Ten s and d bosons between the U(5), O(6) and SU(3) limits: the lowest L = 6 level

In the interacting boson model of a nucleus, ten bosons occupy one s and five d states. With n_d the number of d bosons, d̃_m = (−1)^m d_(−m) and T_k = [d† × d̃] coupled to rank k,
H = 8 n_d − Q·Q + 5 T₄·T₄, Q = d†s + s†d̃ − 0.4 (√7/2) T₂,
in units of the quadrupole strength. Bound E, the lowest energy with angular momentum L = 6.

Bounds are rounded outwards (lower ones down, upper ones up), and gaps come from the printed numbers. In the pair matrices, diagonal elements are rounded down, and the others away from zero.

Q = 0.6 Q′ + 0.4 Q″ mixes generators of O(6) and SU(3), so Q·Q = 0.6 Q′·Q′ + 0.4 Q″·Q″ − 0.42 T₂·T₂. In the labels σ of O(6) and τ of O(5), Q′·Q′ = σ(σ + 4) − τ(τ + 3), while Q″·Q″ = C/2 − 3L(L + 1)/8 with the SU(3) Casimir C = λ² + μ² + λμ + 3λ + 3μ, and T₂·T₂ = [4n_d(n_d + 5) − 4τ(τ + 3) + L(L + 1)]/14. Also T₄·T₄ = 18n_d(n_d + 5)/35 − [3τ(τ + 3) + L(L + 1)]/14. So at L = 6, H = f − 0.6 σ(σ + 4) − 0.2 C, with f = (751/35) n_d + (471/175) n_d² − (207/350) τ(τ + 3) − 7.44, and E is at least the sum of the parts' minima. This L allows τ = 3, 4, 5, 6, 7, … with n_d = τ, τ + 2, …, and f is least at n_d = 3, τ = 3. With σ ≤ 10 and C ≤ 20·23 (at λ = 20, μ = 0), E ≥ 12339/175 − 84 − 92 ≥ −105.50. The first two parts both conserve τ, and together are tridiagonal in n_d, since σ(σ + 4) = 10·14 − P†P with P = d̃·d̃ − s². At τ = 3 the diagonal is (2049/175, 3419/35, 37589/175, 63531/175) and the off-diagonal −0.6·(√924, √1040, √540), with no eigenvalue below 7.92. Next, τ = 4 has none below 36.16, τ = 5 none below 69.64 and τ = 6 none below 108.35, nor do the remaining τ. So E ≥ 7.92 − 92 ≥ −84.08.

H is also a sum over 45 pairs, once one-body terms are shared among 9 partners. On the pair states (s², d²) of spin 0, (sd, d²) of spin 2 and d² of spin 4, the pair Hamiltonian, rounded so that its lowest eigenvalues can only fall, is [−1.1112, −4.4722; −4.4722, 20.9333], [−0.8089, 1.4967; 1.4967, 8.7561] and 3.4761, with lowest eigenvalues ≥ −1.984, −1.0377 and 3.4761. So E ≥ 45·(−1.984) ≥ −89.28. Fixing ⟨L·L⟩ = 42 gives −57.51. That optimum is no state, since its unrounded moments give ⟨|d†s − s†d̃|²⟩ ≈ −9.3.

Squares of one-body operators can't be negative, so they can be subtracted from H first, as can any multiple of L·L − 42, which vanishes in this sector. The best choice, rounded, is O₁†·O₁ + 0.55 (L·L − 42), with O₁ = −0.2 d†s + 0.5 s†d̃. The pair matrices become [−0.6423, −4.025; −4.025, 27.2577], [−1.0023, 1.4967; 1.4967, 11.7806] and −1.1994, with lowest eigenvalues ≥ −1.2114, −1.1753 and −1.1994. So E ≥ 45·(−1.2114) ≥ −54.52. Unrounded, the bound is −54.17. Reoptimized, it falls to −57.51 without the squares of rank 2, while any other one kind can be left out to these digits.

The lowest L = 6 states of the three symmetry limits, and diagonalization (122 states), give upper bounds. The relaxations' moments are uncertified.
source | bound on E | ⟨n_d⟩ | ⟨n_d²⟩ | ⟨Q·Q⟩ | ⟨T₄·T₄⟩
U(5) vibrator | ≤ −29.89 | 3.00 | 9.00 | 81.32 | 5.49
O(6) γ-soft rotor | ≤ 9.98 | 4.91 | 26.18 | 125.46 | 19.23
SU(3) rotor | ≤ 75.23 | 6.68 | 46.75 | 139.63 | 32.28
diagonalization | ≤ −45.97 | 3.42 | 12.30 | 113.01 | 7.94
with squares (30 ms) | ≥ −54.17 | 1.98 | 12.98 | 100.41 | 6.07
pairs and L·L (20 ms) | ≥ −57.51 | 1.44 | 14.43 | 99.57 | 6.10
So −54.17 ≤ E ≤ −45.97, with the lower bound from the unrounded squares, which aren't printed. Relative to the quadrupole energy 113.01, the gaps are 53% for the separate Casimirs, 34% for the tridiagonal bound, 10% for pairs with ⟨L·L⟩ fixed and 7.3% with squares. Those last two fix only the mean of L·L, and mixing 1/10 of the true L = 20 level into the L = 0 one meets that at the energy (1/10)·156.43 + (9/10)·(−76.23) ≈ −52.96, which no positivity condition could exclude.

Two lower bounds and the upper bound, for even L up to 8:
L | tridiagonal | with squares | E ≤
0 | −129.71 | −77.19 | −76.23
2 | −118.40 | −73.94 | −70.01
4 | −103.17 | −66.26 | −59.89
6 | −84.08 | −54.17 | −45.97
8 | −61.15 | −37.67 | −28.30
E(2) − E(0) lies between 2.29 and 7.18, and the ratio [E(4) − E(0)]/[E(2) − E(0)] between 1.52 and 7.14.